One biased qubit and one mode with longitudinal coupling

With Pauli matrices X, Y, Z and an untruncated oscillator a, in units of a's quantum,
H = 0.25X + 0.5Z + a†a + 0.8Z(a + a†).
Bound the ground energy E from below, by sums of squares and by constraints on the ground state's moments.

Bounds are rounded outwards (lower ones down, upper ones up). Gaps and percentages come from the printed numbers, unless stated otherwise.

H is real. A Ritz state with up to 10 quanta gives E ≤ −1.16242614, which is S ≈ 0.603 below the uncoupled level at −0.559. Dropping the square A†A with A = 0.8Z + a leaves −0.64 + 0.25X + 0.5Z, so E ≥ −1.1991, a gap of 0.061 S.

Any other squares A†A may be dropped too, if what remains acts on the qubit alone. Letting A combine a, a† and qubit operators of the same symmetry gives −1.1669, closing 88% of that gap. Further terms in A, the best pair first, with the runners-up in brackets:
Za and Za†: −1.16312, 98% closed (in their place, the pair with Xa would reach about −1.16557 and that with iYa −1.16688).
Xa and Xa†: −1.16254, 99.7% closed (in their place, the pair with iYa would reach about −1.16254).

Pruned and rounded, such a certificate is H = R + Σ Qᵢⱼvᵢ†vⱼ, with Q positive semidefinite and given by its lower triangle:
v = (X, iY, Z, a, a†),
Q = [0.241; −0.25, 0.268; −0.053, 0.125, 0.653; 0.042, 0.044, 0.785, 0.992; −0.042, 0.044, 0.015, 0, 0.008].
Expanding reproduces H's terms with oscillators, here up to adjoints:
Za: 0.785 + 0.015 = 0.8
a†a: 0.992 + 0.008 = 1
Xa: 0.042 − 0.042 = 0
iYa: −0.044 + 0.044 = 0
What remains is R = −1.17, so E ≥ −1.17. This short version closes 79% of the first gap.

Allowing every A that is linear in the oscillator is the same as minimizing ⟨H⟩ over moments of degree 2 with all ⟨A†A⟩ ≥ 0, and gives −1.16254. An eigenstate also has ⟨[H, O]⟩ = 0, which that optimum violates. Of the most violated cases, these four gain most, with shares from unrounded bounds:
[H, Xa] = 0.8iY − Xa + iYa + 1.6i(Ya² + Ya†a) has the mean 0.0095. Imposed alone, it closes 14% of what is left.
[H, iYa] = 0.8X + Xa − iYa − 0.5Za + 1.6(Xa² + Xa†a) has the mean −0.0095. Imposed alone, it closes 4.1% of what is left.
[H, Za²] = −1.6a − 0.5iYa² − 2Za² has the mean −0.0033. Imposed alone, it closes 1.4% of what is left.
[H, Za] = −0.8 − 0.5iYa − Za has the mean 5.6e-4. Imposed alone, it closes under 1% of what is left.
A ground state has ⟨O†[H, O]⟩ ≥ 0 as well, since O cannot lower its energy. One case limits the fourth moment:
O = a²: ⟨1.6Za†²a + 2a†²a²⟩ ≤ 0.

In the table O runs over the products whose commutator fits the degree, and ⟨Oᵢ†[H, Oⱼ]⟩ is a positive matrix.
constraints | moments | lower bound | gap/S | time
degree 2: squares | 13 | −1.16254 | 1.9e-4 | 8 ms
and [H, O] | 13 | −1.162479 | 8.8e-5 | 8 ms
and O†[H, O] | 13 | −1.162479 | 8.8e-5 | 10 ms
degree 4: squares alone | 32 | −1.16254 | 1.9e-4 | 10 ms
and O†[H, O] for O = a² | 32 | −1.162441 | 2.5e-5 | 10 ms
and [H, O] | 32 | −1.1624349 | 1.5e-5 | 10 ms
and O†[H, O] | 32 | −1.16242615* | 1.7e-8 | 20 ms
*Proved, but the solver was too inaccurate to tell whether these constraints give more.
Squares of degree 4 alone gain nothing, as their quartic terms cannot cancel. The solver's residuals are bounded with the ground state's ‖aᵏψ‖ ≤ 0.8ᵏ, which follows from taking those powers for O. Maximizing ⟨H⟩ under the last row's constraints gives E ≤ −1.1624261 with no trial state.

With ⟨H⟩ held below the Ritz bound, the sixth row encloses these moments of the equal mixture of ground states:
moment | first row's optimum (uncertified) | proved
⟨X⟩ | −0.179 | [−0.1787, −0.1785]
⟨Z⟩ | −0.977 | [−0.9783, −0.9781]
⟨Za⟩ | −0.778 | [−0.7784, −0.7783]
⟨a²⟩ | 0.623 | [0.6226, 0.6227]
⟨a†a⟩ | 0.616 | [0.6166, 0.6167]